Charge transfer with three strictly correlated electrons on 11 sites of a simple cubic lattice

A finite lattice model has three electrons, at most one per site. The sites are A (0,0,0), B (0,1,0), C (4,0,0), D (4,0,1), E (5,0,1), F (6,0,1), G (5,0,2), H (5,1,2), J (6,1,2), K (6,2,2), L (5,0,3). The screened pair energy 120 exp(−r/3)/r is rounded to w = 86, 53, 39, 31, 25, 22, 15, 13, 11, 8, 7, 7, 4, 4, 4, 4, 3, 3, 3, 2, 2, 2, 2 at squared distances r² = 1, 2, 3, 4, 5, 6, 9, 10, 12, 16, 17, 18, 26, 27, 29, 30, 34, 35, 37, 38, 40, 41, 44. For 0 ≤ x ≤ 0.4 the mean occupations are ρ = A x, B 0.05, C 0.4 − x, D 0.45, E 0.4, F 0.25, G 0.4, H 0.45 − x, J 0.25, K 0.1 + x, L 0.25. A plan is a mixture of configurations (lists of occupied sites) with these means, and V(x) is the least mean repulsion of any plan.

The pair energies are
   B C  D  E  F  G  H  J  K  L
A 86 8  7  4  3  4  4  2  2  3
B    7  7  4  2  4  4  2  2  3
C      86 53 25 25 22 15 11 13
D         86 31 53 39 22 15 25
E            86 86 53 39 22 31
F               53 39 53 25 25
G                  86 53 25 86
H                     86 53 53
J                        86 39
K                           22

Lower bounds. For a potential u on the sites, let c be the least of repulsion minus summed u over the 165 configurations. Averaging over a plan gives V(x) ≥ c + Σ u_i ρ_i(x), a line of slope u_A + u_K − u_C − u_H. Each u below is optimal at the stated x, and a configuration that attains c is in brackets.
1. At x = 0, u = (0, 0, 67, 102, 142, 88, 135, 107, 79, 44, 76) has c = 61 − 249 = −188 (AEH) and Σuρ = 296.8 − 130x, so V ≥ 108.8 − 130x.
2. At x = 0.4, u = (1, 0, 31, 63, 86, 71, 93, 79, 63, 42, 52) has c = 61 − 166 = −105 (AEH) and Σuρ = 198.6 − 67x, so V ≥ 93.6 − 67x.
3. Lines 1 and 2 cross at x ≈ 0.24, where u = (0, 0, 62, 96, 134, 86, 120, 92, 76, 42, 64) has c = 61 − 226 = −165 (AEH) and Σuρ = 271.7 − 112x, so V ≥ 106.7 − 112x.
4. Lines 1 and 3 cross at x ≈ 0.12, where u = (0, 0, 64, 98, 136, 86, 122, 94, 76, 42, 66) has c = 61 − 230 = −169 (AEH) and Σuρ = 276.4 − 116x, so V ≥ 107.4 − 116x.
5. Lines 2 and 3 cross at x ≈ 0.29, where u = (0, 0, 44, 76, 112, 84, 116, 90, 74, 42, 62) has c = 61 − 202 = −141 (AEH) and Σuρ = 242.7 − 92x, so V ≥ 101.7 − 92x.
6. Lines 2 and 5 cross at x ≈ 0.32, where u = (0, 0, 34, 66, 92, 74, 106, 90, 74, 42, 62) has c = 61 − 182 = −121 (AEH) and Σuρ = 219.7 − 82x, so V ≥ 98.7 − 82x.
7. Lines 2 and 6 cross at x = 0.34, where u = (1, 0, 32, 64, 88, 73, 102, 88, 72, 43, 60) has c = 61 − 177 = −116 (AEH) and Σuρ = 212.75 − 76x, so V ≥ 96.75 − 76x.

Upper bounds. At both ends, and wherever the highest line changes, a plan attains it:
x = 0: 0.2 DFH + 0.15 CEL + 0.15 CGJ + 0.1 CEH + 0.1 DGJ + 0.1 DGK + 0.1 EHL + 0.05 BEH + 0.05 DFG costs 0.2·109 + 0.15·97 + 0.15·93 + 0.1·128 + 0.1·128 + 0.1·93 + 0.1·137 + 0.05·61 + 0.05·137 = 108.8.
Lines 1 and 4, x = 1.4/14 = 0.1: 0.2 DFH + 0.2 DGK + 0.15 CEL + 0.15 CGJ + 0.1 AEH + 0.1 EJL + 0.05 BEH + 0.05 DFG costs 0.2·109 + 0.2·93 + 0.15·97 + 0.15·93 + 0.1·61 + 0.1·109 + 0.05·61 + 0.05·137 = 95.8.
Lines 4 and 3, x = 0.7/4 = 0.175: 0.25 DGK + 0.175 AEH + 0.15 DFL + 0.1 CGJ + 0.075 CEJ + 0.075 EJL + 0.05 BEH + 0.05 CFG + 0.05 DFH + 0.025 EKL costs 0.25·93 + 0.175·61 + 0.15·81 + 0.1·93 + 0.075·107 + 0.075·109 + 0.05·61 + 0.05·103 + 0.05·109 + 0.025·75 = 87.1.
Lines 3 and 5, x = 5/20 = 0.25: 0.25 DGK + 0.15 AEJ + 0.15 DFL + 0.1 AEH + 0.1 CGJ + 0.1 EKL + 0.05 BEH + 0.05 CFG + 0.05 DFH costs 0.25·93 + 0.15·45 + 0.15·81 + 0.1·61 + 0.1·93 + 0.1·75 + 0.05·61 + 0.05·103 + 0.05·109 = 78.7.
Lines 5 and 6, x = 3/10 = 0.3: 0.25 DGK + 0.2 AEJ + 0.15 DFL + 0.1 AEH + 0.1 EKL + 0.05 BFG + 0.05 CGJ + 0.05 CGK + 0.05 DFH costs 0.25·93 + 0.2·45 + 0.15·81 + 0.1·61 + 0.1·75 + 0.05·59 + 0.05·93 + 0.05·61 + 0.05·109 = 74.1.
Lines 6 and 7, x = 1.95/6 = 0.325: 0.25 DGK + 0.225 AEJ + 0.15 DFL + 0.1 EKL + 0.075 AEH + 0.075 CGK + 0.05 BFG + 0.05 DFH + 0.025 AGJ costs 0.25·93 + 0.225·45 + 0.15·81 + 0.1·75 + 0.075·61 + 0.075·61 + 0.05·59 + 0.05·109 + 0.025·59 = 72.05.
Lines 7 and 2, x = 3.15/9 = 0.35: 0.3 DGK + 0.25 AEJ + 0.15 DFL + 0.1 EKL + 0.05 AEH + 0.05 AFG + 0.05 BFH + 0.05 CGK costs 0.3·93 + 0.25·45 + 0.15·81 + 0.1·75 + 0.05·61 + 0.05·60 + 0.05·45 + 0.05·61 = 70.15.
x = 0.4: 0.25 AEJ + 0.25 DGK + 0.15 DFL + 0.1 AGK + 0.1 EKL + 0.05 AEH + 0.05 BFG + 0.05 DFK costs 0.25·45 + 0.25·93 + 0.15·81 + 0.1·31 + 0.1·75 + 0.05·61 + 0.05·59 + 0.05·71 = 66.8.
Mixing neighbouring plans attains it in between, so V is exact throughout. Its greatest sag below its end-to-end chord is 3.85, and relative to that the largest gap was 58% with 2 lines, 21% with 3 or 4, 6.2% with 5 and 2.3% with 6.

At a kink two potentials are optimal, so their difference stops a combination of counts n from fluctuating:
x | slope | in every optimal plan
0.1 | −130 → −116 | 13n(AB) + 11n(FK) + 10n(CJ) + 9n(D) + 7n(E) + 3n(L) = 20, and also n(GHL) = 1
0.175 | −116 → −112 | n(ABFJK) = 1
0.25 | −112 → −92 | n(ABK) − n(G) − 8n(C) − 9n(D) − 10n(E) = −9, and also n(CDE) = 1
0.3 | −92 → −82 | 2n(E) + n(CDFG) = 2
0.325 | −82 → −76 | 3n(AK) + 2n(B) + n(F) − 2n(EG) = 1, and also n(AFK) = 1
0.35 | −76 → −67 | 9n(AB) + 8n(CDK) + 7n(EF) + n(L) = 16, and also n(GHJL) = 1
For any bias b between −112 and −92, V(x) − bx is least at x = 0.25.